The one-dimensional exponential model of [B–H]²⁺

Four electrons on a continuous line repel by w(r) = exp(−r/3), in atomic units. Fixed nuclei of charges 5 and 1 at x = −0.5 and 0.5 attract each with v(x) = −5 exp(−|x + 0.5|/3) − exp(−|x − 0.5|/3). E is the lowest singlet, and E′ the second singlet. Nuclear repulsion is not included.

Bounds, including those on v and orbital energies, are rounded outwards (lower ones down, upper ones up). Gaps come from the printed numbers.

Cutting the line at ±11 with Neumann conditions can only lower E, and v ≥ −0.173 outside. With one, two, three or four electrons out there, their repulsion dropped and the rest bounded as below, the energy is at least −10.753 − 0.173 = −10.926, −8.580 − 2 × 0.173 = −8.926, −4.689 − 3 × 0.173 = −5.208 or −4 × 0.173 = −0.692. So a lower bound for |x| < 11 holds on the whole line, up to −10.926.

At the nuclei, v(−0.5) = −5 − exp(−1/3) = −5.717 and v(0.5) = −5 exp(−1/3) − 1 = −4.583. Inside the cuts, orbitals 1 to 4 have energies of at least −4.689, −3.440, −2.638, −2.007. Dropping w gives E ≥ −2 × 4.689 − 2 × 3.440 = −16.258.

A preliminary trial state gives E ≤ −12.31. Bazley's inequality w ≥ P[P(w + c)⁻¹P]⁻¹P − c holds for any projection P and shift c > 0. If P keeps the orbital products with energy under the cutoff −12.31 + 6c, all others stay at or above −12.31, and a finite matrix gives the bound. Projected singly, the pairs in the orbitals (1,1,2,2), even or odd under exchange, would trade means for harmonic means:
pair | number | ⟨w⟩ | 1/⟨1/(w + 0.1)⟩ − 0.1
(1,1) even | 1 | 0.804 | 0.781
(1,2) odd | 3 | 0.688 − 0.073 ≈ 0.615 | 0.590
(1,2) even | 1 | 0.688 + 0.073 ≈ 0.761 | 0.730
(2,2) even | 1 | 0.655 | 0.591
First order is about −16.258 + 0.804 + 3 × 0.615 + 0.761 + 0.655 ≈ −12.193. The cutoff −11.71 keeps 53 singlets and gives −12.327. The best trial state's main configurations in the first eight orbitals have these uncertified weights.
orbitals | energy | in that matrix's lowest state | in the best trial state
(1,1,2,2) | −2 × 4.689 − 2 × 3.440 = −16.258 | 0.9024 | 0.8998
(1,1,2,4) | −2 × 4.689 − 3.440 − 2.007 = −14.825 | 0.0714 | 0.0729
(1,2,2,3) | −4.689 − 2 × 3.440 − 2.638 = −14.207 | 0.0152 | 0.0159
(1,1,3,3) | −2 × 4.689 − 2 × 2.638 = −14.654 | 0.0101 | 0.0103
(1,1,4,4) | −2 × 4.689 − 2 × 2.007 = −13.392 | 0.0004 | 0.0004
all others | – | 0.0005 | 0.0007

Rayleigh–Ritz with walls at ±11 gives upper bounds, and gaps are relative to w's effect, 3.94.
c | cutoff | Neumann states | lower | upper | gap | time
0.1 | −11.71 | 53 | −12.3263 | −12.3164 | 0.25% | 0.098 s
0.3 | −10.51 | 129 | −12.3216 | −12.3169 | 0.12% | 0.15 s
0.7 | −8.11 | 569 | −12.3189 | −12.3172 | 0.043% | 0.46 s
1 | −6.31 | 1423 | −12.31826 | −12.31728 | 0.025% | 2.0 s
So −12.31826 ≤ E ≤ −12.31728. Removing electrons in turn (the least spin is lowest, by Lieb–Mattis) leaves [B–H]³⁺ in [−10.75206, −10.75151], costing 1.56522 to 1.56675, then [B–H]⁴⁺ in [−8.57986, −8.57984], costing 2.17165 to 2.17222, then [B–H]⁵⁺ in [−4.68817, −4.68816], costing 3.89167 to 3.89170.

The same method encloses the other state.
state | bound without w (inside the cuts) | main orbitals and weight | lower | upper | minus E
second singlet | −15.456 | (1,1,2,3), 80% | −11.6848 | −11.6832 | [0.63248, 0.63506]

Moving the two nuclei gives:
distance | nuclear repulsion | that plus E | E′ − E
0.5 | 5w(0.5) = 4.2324 | [−8.2339, −8.2320] | [0.6265, 0.6310]
1 | 5w(1) = 3.582657 | [−8.73561, −8.73462] | [0.63248, 0.63506]
1.5 | 5w(1.5) = 3.0327 | [−9.0720, −9.0703] | [0.6146, 0.6187]
2.5 | 5w(2.5) = 2.1730 | [−9.4051, −9.4027] | [0.5279, 0.5326]
The total falls at each step outwards.